The low levels of Li₅H₅¹⁹⁺ as a 5-pointed star

Nuclei 1–5 (charge 3) are at height z = 0, 0.425 from the z axis, at azimuths 0°, 72°, …, 288°; nuclei 6–10 (charge 1) are at height z = 0, 0.725 from the z axis, at azimuths 36°, 108°, …, 324°. They are held fixed. An electron in ℝ³, at distances r₁, …, r₁₀ from them, has H = −½Δ − 3/r₁ − … − 3/r₅ − 1/r₆ − … − 1/r₁₀ in atomic units. Which levels lie below −18, and in what order?

Bounds are rounded outwards (lower ones down, upper ones up). Gaps come from the printed bounds.

The point group D₅h makes the sites within {1–5} and {6–10} equivalent. Its 8 symmetry sectors are named here by a function that belongs to each, about the centroid, (s) being the invariant one and φ the azimuth; (x,y), (xy), (xz) and (xyz) are 2-fold. The second level of (s) is called 2(s). One s orbital on each of the 10 sites spans 2×(s), 2×(x,y) and 2×(xy), and the 30 p orbitals span 2×(s), 4×(x,y), 2×(z), 4×(xy), 2×(xz), 2×(xyz) and 2×(sin 5φ).

The table gives the distances Rᵢⱼ and, from their unrounded values, the potential of the other charges Zⱼ and ⟨H⟩ (rounded up) in each nucleus's own 1s orbital.
site | to 1–5 | to 6–10 | Σ Zⱼ/Rᵢⱼ | 1s energy
1 | 0.4996 (×2), 0.808 (×2) | 0.456 (×2), 0.947 (×2), 1.15 | 26.8 | −28.8
6 | 0.456 (×2), 0.947 (×2), 1.15 | 0.852 (×2), 1.38 (×2) | 25.9 | −15.2

By Birman–Schwinger, the levels below −(6)²/2 are as many as the eigenvalues above 6 of Σ ZᵢPᵢₙ/n, where Zᵢ is site i's charge and Pᵢₙ projects on its shell n of Sturmians (hydrogen orbitals with exponent 6) in the inner product of −½Δ + 18. Past shell N, replacing 1/n by 0 can only lower that count, and by 1/(N+1) only raise it. The larger count is finite once 20/(N+1) < 6, from N = 3 on. Interval arithmetic gives these numbers of levels in each sector, and of states in all:
N | (s) | (x,y) | (z) | (xy) | others | states | time
2 | ≥1 | ≥0 | ≥0 | ≥0 | ≥0 | ≥1 | 9 ms
3 | 1–3 | 1–2 | 0–1 | 0–2 | 0–1 | 3–14 | 30 ms
4 | 1–2 | 1 | 1 | 0–1 | 0 | 4–7 | 40 ms
6 | 2 | 1 | 1 | 1 | 0 | 7 | 70 ms
So exactly 7 states, not counting spin, lie below −18.

Moving the exponent from 6 until a count changes encloses each level E.
level | N=4 (80 ms) | N=8 (0.2 s) | N=13 (2.0 s) | functions | last gap/(−E)
1(s) | [−35.0, −32.3] | [−34.52, −34.36] | [−34.477, −34.441] | 504 | 0.1%
2(s) | [−20.1, −15.5] | [−19.436, −19.336] | [−19.4202, −19.4113] | 504 | 0.05%
1(x,y) | [−29.5, −24.6] | [−28.58, −28.33] | [−28.513, −28.457] | 910 | 0.2%
1(z) | [−22.0, −19.8] | [−21.675, −21.634] | [−21.6692, −21.6657] | 406 | 0.02%
1(xy) | [−23, −15] | [−21.21, −20.84] | [−21.120, −21.054] | 910 | 0.3%
Of 9 pairs of levels in different sectors, these columns order 6, 9 and 9. N = 13 proves 1(s) < 1(x,y) < 1(z) < 1(xy) < 2(s).

The first excitation, to 1(x,y), costs between 5.92 and 6.02.

With all lengths times 0.5, N = 13 gives 1(s) in [−58.113, −58.090], 1(x,y) in [−40.326, −40.297], 1(z) in [−31.2753, −31.2729], 1(xy) in [−23.705, −23.685] and 2(s) in [−25.909, −25.898]. So on the way 1(xy) crosses 2(s).